Ground state of 6 logarithmic charges on the half-line x > −3 beside 2 fixed charges

6 classical unit charges move on the half-line x > −3, with the pair energy −ln|x − x′|. Each also has the energy U(x) = (1/2)x − 5 ln|x + 3| − 3 ln|x|, from a uniform field, a charge 5 fixed at −3 and a charge 3 fixed at 0. Find the lowest energy E₀, and how many charges lie on each side of 0.

Bounds, including the cost of any other n, are rounded outwards (lower ones down, upper ones up). Gaps come from the printed bounds.

With the order fixed, and the number n of charges left of 0, every term is convex, so the energy lies above its tangent plane and a stationary point is that sector's minimum. Following Stieltjes, let y = Π(x − x_i). The force on x_i from the other mobile charges is y″/(2y′), and must equal U′ = 1/2 − 5/(x + 3) − 3/x. So (x² + 3x)y″ + (−x² + 13x + 18)y′ vanishes at all 6 zeros of y, and is a multiple of y. The leading power fixes the factor as −6x + λ, with λ still free.

Moving −6xy to the left leaves a tridiagonal eigenvalue problem for λ:
1 ↦ 6x
x ↦ 5x² + 13x + 18
x² ↦ 4x³ + 28x² + 42x
x³ ↦ 3x⁴ + 45x³ + 72x²
x⁴ ↦ 2x⁵ + 64x⁴ + 108x³
x⁵ ↦ x⁶ + 85x⁵ + 150x⁴
x⁶ ↦ 108x⁶ + 198x⁵
The leading minors of λ minus this matrix, by the three-term recursion, are
λ
λ² − 13λ − 108
λ³ − 41λ² + 46λ + 3024
λ⁴ − 86λ³ + 1603λ² + 4698λ − 104976
λ⁵ − 150λ⁴ + 6783λ³ − 84610λ² − 420552λ + 5738688
λ⁶ − 235λ⁵ + 19233λ⁴ − 635365λ³ + 6290398λ² + 40076208λ − 456295680
λ⁷ − 343λ⁶ + 44415λ⁵ − 2682829λ⁴ + 73566784λ³ − 622533996λ² − 4701256848λ + 48143673216

The last has 7 real roots. Each gives a y with a different n, as isolating its zeros in interval arithmetic shows, so every sector is covered. Σx and E use the unrounded zeros.
λ | Σx | zeros | n | E, at least
−7.83 | 115.83 | 6.301, 10.347, 14.981, 20.492, 27.297, 36.413 | 0 | −119.044716
7.76 | 100.24 | −1.343, 8.441, 13.333, 18.963, 25.84, 35.005 | 1 | −112.5061
25.312 | 82.688 | −1.696, −0.964, 11.038, 16.996, 24.027, 33.287 | 2 | −101.9029
44.906 | 63.094 | −1.929, −1.319, −0.732, 14.242, 21.685, 31.146 | 3 | −87.1064
66.559 | 41.441 | −2.099, −1.576, −1.061, −0.577, 18.383, 28.37 | 4 | −67.8984
90.268 | 17.732 | −2.229, −1.775, −1.317, −0.873, −0.468, 24.393 | 5 | −44.0003
116.025 | −8.025 | −2.332, −1.933, −1.524, −1.116, −0.731, −0.388 | 6 | −15.0392
Each sector attains its E, so −119.044716 ≤ E₀ ≤ −119.044715, with n = 0. Any other n costs at least 6.5 more. For n = 0, y ≈ x⁶ − 115.8x⁵ + 5277x⁴ − 120600x³ + 1450000x² − 8654000x + 19890000.

Cluster bounds, for comparison. Averaging over all subsets of m charges, E is 30/(m(m − 1)) times the mean energy of a subset in the weaker field tU, with t = (m − 1)/5. The same equation gives a subset's minimum. The last column is the gap per pair, relative to the unit coupling.
m | t | best positions | minimum | factor | lower bound | gap
2 | 1/5 | 9.076, 29.517 | −8.48559 | 15 | −127.284 | 55%
3 | 2/5 | 7.73, 17.593, 32.581 | −24.64336 | 5 | −123.217 | 28%
4 | 3/5 | 7.039, 13.619, 22.209, 34.346 | −48.47809 | 5/2 | −121.196 | 14%
5 | 4/5 | 6.605, 11.592, 17.604, 25.183, 35.537 | −79.95304 | 3/2 | −119.930 | 5.9%